Barta's rule for the spin-1/2 XXZ model on a trigonal bipyramid

The bonds ⟨ij⟩ are 1–2, 1–3, 1–4, 1–5, 2–3, 2–4, 2–5, 3–4, 3–5. H = Σ J [SᵢˣSⱼˣ + SᵢʸSⱼʸ + Δ SᵢᶻSⱼᶻ], in the sector whose total Sᶻ is N below its maximum. Does Barta's rule, that E₀ ≥ min Hψ/ψ for positive ψ, apply to the lowest level E₀ of the sector named? Enclose that level.
  (a) N = 2; J = 4 on 1–2, 1–3, 2–3 and 8 elsewhere; Δ = 3; even under the site swap (1 2)(4 5) and even under the site swap (1 2)
  (b) N = 2; J = 8 on 1–2, 1–3, 2–3 and 4 elsewhere; Δ = 2; even under the site swap (1 2)(4 5) and even under the site swap (1 2)

Bounds are rounded outwards (lower ones down, upper ones up). Percentages come from the rounded numbers as printed.

(a) The amplitudes (with their weights) are ψ₁ on ↓↓↑↑↑ (1), ψ₂ on ↓↑↓↑↑ (2), ψ₃ on ↓↑↑↓↑ (4), ψ₄ on ↑↑↓↓↑ (2), ψ₅ on ↑↑↑↓↓ (1). The weight w counts the configurations that share an amplitude, up to a sign. H is symmetric for the squared norm Σ wψ², and ⟨H⟩ = Σ wψ(Hψ)/Σ wψ². Now
  (Hψ)₁ = −15ψ₁ + 4ψ₂ + 16ψ₃
  (Hψ)₂ = 2ψ₁ − 13ψ₂ + 8ψ₃ + 8ψ₄
  (Hψ)₃ = 4ψ₁ + 4ψ₂ − ψ₃ + 2ψ₄ + 4ψ₅
  (Hψ)₄ = 8ψ₂ + 4ψ₃ − 3ψ₄ + 4ψ₅
  (Hψ)₅ = 16ψ₃ + 8ψ₄ − 27ψ₅
The rule needs every off-diagonal element of H to be negative or zero. Around ψ₂ → ψ₁ → ψ₃ → ψ₂ the elements are 2, 16, 4. An odd number are positive, and changing the signs of amplitudes keeps the elements' product. So they cannot all be made negative, and the rule does not apply.

For an upper bound, ψ = (1, 1, −1, −1, 6) has Hψ = (−27, −27, 31, 31, −186) and ⟨H⟩ = (−27 − 54 − 124 − 62 − 1116)/(1 + 2 + 4 + 2 + 36) = −461/15 ≤ −30.7333. Yet (2, 2, 3, 3, 2) goes to (26, 26, 27, 27, 18), from which the rule would give the false E₀ ≥ 9.

Making every off-diagonal element negative can only lower E₀, as replacing ψ by |ψ| shows, and then the rule holds. That matrix maps (2, 1, 1, 1, 4) to (−50, −33, −31, −31, −132), so E₀ ≥ −33. Completing squares keeps the signs:
  ⟨ψ|H + 31|ψ⟩ = 4(4ψ₃ + 2ψ₄ + ψ₅)² + (4ψ₁ + ψ₂ + 4ψ₃)² + (8/5)(2ψ₂ − 3ψ₃ + 5ψ₄)² + (1/40)(27ψ₂ + 32ψ₃)² + (83/8)ψ₂² ≥ 0,
so E₀ ≥ −31.

Hence −31 ≤ E₀ ≤ −30.7333, a gap of 7.1% of the trial energy's depth below the best unsymmetrized configuration (at −27). Numerically (uncertified) E₀ ≈ −30.7910, so the lower bound has 78% of the slack.

(b) Now
  (Hψ)₁ = −8ψ₁ + 8ψ₂ + 8ψ₃
  (Hψ)₂ = 4ψ₁ − 4ψ₂ + 4ψ₃ + 4ψ₄
  (Hψ)₃ = 2ψ₁ + 2ψ₂ + 4ψ₄ + 2ψ₅
  (Hψ)₄ = 4ψ₂ + 8ψ₃ − 4ψ₄ + 2ψ₅
  (Hψ)₅ = 8ψ₃ + 4ψ₄
Around ψ₂ → ψ₁ → ψ₃ → ψ₂ the elements are 4, 8, 2, so again the rule does not apply.

For an upper bound, ψ = (6, −3, −1, 2, 0) has Hψ = (−80, 40, 14, −28, 0) and ⟨H⟩ = (−480 − 240 − 56 − 112)/(36 + 18 + 4 + 8) = −148/11 ≤ −13.4545. Yet (2, 2, 3, 3, 3) goes to (24, 24, 26, 26, 36), from which the rule would give the false E₀ ≥ 26/3.

With its off-diagonal elements made negative, H maps (8, 5, 3, 4, 3) to (−128, −80, −48, −66, −40), so E₀ ≥ −33/2 = −16.5. Better,
  ⟨ψ|H + 68/5|ψ⟩ = (4/35)(7ψ₁ + 10ψ₂ + 10ψ₃)² + (4/85)(10ψ₃ + 5ψ₄ + 17ψ₅)² + (4/595)(34ψ₂ − 15ψ₃ + 35ψ₄)² + (1/4420)(365ψ₃ + 208ψ₄)² + (1719/260)ψ₃² ≥ 0,
so E₀ ≥ −68/5.

Hence −13.6 ≤ E₀ ≤ −13.4545, a gap of 2.7% of the trial energy's depth below the best unsymmetrized configuration (at −8). Numerically E₀ ≈ −13.4641, so the lower bound has 93% of the slack.